Classical Heisenberg spins on the fcc lattice, with J₁, J₂, J₃ and J₄

The infinite fcc lattice consists of the integer points (x, y, z) with x + y + z even, with metric R² = x² + y² + z². Each site has a classical unit vector S in three dimensions, and H = Σ J Sᵢ·Sⱼ, counting each pair once, with couplings labelled by symmetry class.

class | R² | example | pairs per site
1 | 2 | (0,0,0) to (1,1,0) | 6
2 | 4 | (0,0,0) to (2,0,0) | 3
3 | 6 | (0,0,0) to (2,1,1) | 12
4 | 8 | (0,0,0) to (2,2,0) | 6

Bound the ground-state energy per site, E₀, for (J₁, J₂, J₃, J₄) = (3, 3, −1, 1), (3, 1, −2, 2), (−5, 1, −1, −1) and (10, 1, 3, −1).

Decimal bounds are rounded outwards (lower ones down, upper ones up). The field that saturates the spins is rounded up, and gaps come from the printed bounds.

The Luttinger–Tisza method relaxes |S| = 1 on every site to ⟨|S|²⟩ = 1 on average. The energy is then a quadratic form in Fourier modes, so E₀ ≥ min λ(k), where λ is Λ = ½ Σ J e^(ik·r), summed over the separations r. Here k·r = ux + vy + wz.
Λ = 2J₁(cos u cos v + cos u cos w + cos v cos w) + J₂(cos 2u + cos 2v + cos 2w) + 4J₃(cos 2u cos v cos w + cos u cos 2v cos w + cos u cos v cos 2w) + 2J₄(cos 2u cos 2v + cos 2u cos 2w + cos 2v cos 2w)

Symmetric points of the zone give:
k₁ = (0°, 0°, 0°): 6J₁ + 3J₂ + 12J₃ + 6J₄
k₂ = (180°, 0°, 0°): 3J₂ + 6J₄ − 2J₁ − 4J₃
k₃ = (180°, 90°, 0°): J₂ + 4J₃ − 2J₁ − 2J₄
k₄ = (90°, 90°, 90°): 6J₄ − 3J₂

For (3, 3, −1, 1), in terms of each class's mean C = ⟨Sᵢ·Sⱼ⟩, the energy per site is E = 18C₁ + 9C₂ − 12C₃ + 6C₄ ≥ −45. A squared sum of the spins a, b, c, … of a cluster is never negative, and averaging it over the cluster's symmetry images constrains these means. Brackets give the classes of its pairs. Elaborate squares can do better than simple ones, but are listed only where they match the best bound from λ.
On the regular octahedron a (1,0,−1), b (1,−1,0), c (0,0,0), d (2,0,0), e (1,1,0), f (1,0,1) [ab, ac, ad, ae, bc, bd, bf, ce, cf, de, df, ef in class 1; af, be, cd in 2], ⟨|a + b + c + d + e + f|²⟩ = 6 + 24C₁ + 6C₂, so L₁ = 1 + 4C₁ + C₂ ≥ 0.
On the 6-site cluster a (0,0,0), b (2,0,0), c (1,1,0), d (0,2,0), e (2,2,0), f (1,1,2) [ac, bc, cd, ce in 1; ab, ad, be, cf, de in 2; af, bf, df, ef in 3; ae, bd in 4], ⟨|a + b + c + d + e − f|²⟩ = 6 + 8C₁ + 6C₂ − 8C₃ + 4C₄, so L₂ = 3 + 4C₁ + 3C₂ − 4C₃ + 2C₄ ≥ 0.
On a (0,0,0), b (2,2,0), c (0,1,1), d (1,2,1), e (2,0,2), f (1,1,2) [ac, bd, cd, cf, df, ef in 1; ad, af, bc, bf, ce, de in 3; ab, ae, be in 4], ⟨|c + d + f − a − b − e|²⟩ = 6 − 12C₃ + 6C₄, so L₃ = 1 − 2C₃ + C₄ ≥ 0. So E + 21/2 = (9/4)L₁ + (9/4)L₂ + (3/2)L₃ ≥ 0.
In floating point, λ = 21, 13, −9, −3 at the symmetric points. A numerical search suggests the line k = (q, q, 0). Along it, with t = cos q, λ = 8t⁴ − 16t³ + 14t² + 20t − 5, which is least at t = −0.3885. The least found is −9.5365, at k = (112.9°, 112.9°, 0°). A grid of N steps along each reciprocal period misses at most B(2π/N)²/8, where B sums bounds on Λ's second derivatives in those phases. With B = 144, the grids N = 8, 64, 8192 (refined only where needed, in interval arithmetic) have the least λ = −9.0711, −9.5352, −9.5365, and so prove E₀ ≥ −20.2, −9.71, −9.5366, in 1 s.
Coplanar spins at azimuth k·r on the site at r, with k = (112.9°, 112.9°, 0°), all at polar angle 90° (as whenever none is given), have C = (−0.20894, −0.13144, 0.23133, −0.30276) and E ≤ −9.5364. So −9.5366 ≤ E₀ ≤ −9.5364. Relative to the size of the upper bound, the gaps were 372% (bonds), 10% (squares) and 0.0021% (Luttinger–Tisza, all from the grid and rounding). The lower bound used only ⟨|S|²⟩ = 1, so it holds for every mode. The uniform mode has eigenvalue 21, so at magnetization M, E ≥ −9.5366 + 30.5366M², and a field h ≥ 61.08, which adds −hM, saturates the spins.

For (3, 1, −2, 2), E = 18C₁ + 3C₂ − 24C₃ + 12C₄ ≥ −57.
On the regular tetrahedron a (0,0,0), b (1,1,0), c (1,0,1), d (0,1,1) [all pairs in class 1], ⟨|a + b + c + d|²⟩ = 4 + 12C₁, so L₄ = 1 + 3C₁ ≥ 0. So E + 17 = 3L₁ + 12L₃ + 2L₄ ≥ 0.
Here λ = 9, 17, −17, 9 at the symmetric points. The least found is −17, at k₃.
Coplanar spins with k = (180°, 90°, 0°) have C = (−1/3, 1/3, 1/3, −1/3) and E = −17. So E₀ = −17. The gaps were 235% (bonds) and 0 (squares).

For (−5, 1, −1, −1), E = −30C₁ + 3C₂ − 12C₃ − 6C₄ ≥ −51.
On (0,0,0), (2,0,0), (1,2,1) [ab in 2; ac, bc in 3], ⟨|a + b − 2c|²⟩ = 6 + 2C₂ − 8C₃, so L₅ = 3 + C₂ − 4C₃ ≥ 0. So E + 45 = 3L₅ + 30(1 − C₁) + 6(1 − C₄) ≥ 0.
Here λ = −45, 11, 9, −9 at the symmetric points. The least found is −45, at k₁.
Collinear spins with k = (0°, 0°, 0°) have C = (1, 1, 1, 1) and E = −45. So E₀ = −45. The gaps were 13% (bonds) and 0 (squares).

For (10, 1, 3, −1), E = 60C₁ + 3C₂ + 36C₃ − 6C₄ ≥ −105.
On a (0,−1,−1), b (0,0,0), c (2,0,0), d (1,1,0), e (1,0,1) [ab, bd, be, cd, ce, de in 1; bc in 2; ac, ad, ae in 3], ⟨|2a + b + c + 2d + 2e|²⟩ = 14 + 28C₁ + 2C₂ + 20C₃, so L₆ = 7 + 14C₁ + C₂ + 10C₃ ≥ 0. So E + 35 = (16/5)L₄ + (18/5)L₆ + (3/5)(1 − C₂) + 6(1 − C₄) ≥ 0.
Here λ = 93, −35, −5, −9 at the symmetric points. The least found is −35, at k₂.
Collinear spins with k = (180°, 0°, 0°) have C = (−1/3, 1, −1/3, 1) and E = −35. So E₀ = −35. The gaps were 200% (bonds) and 0 (squares).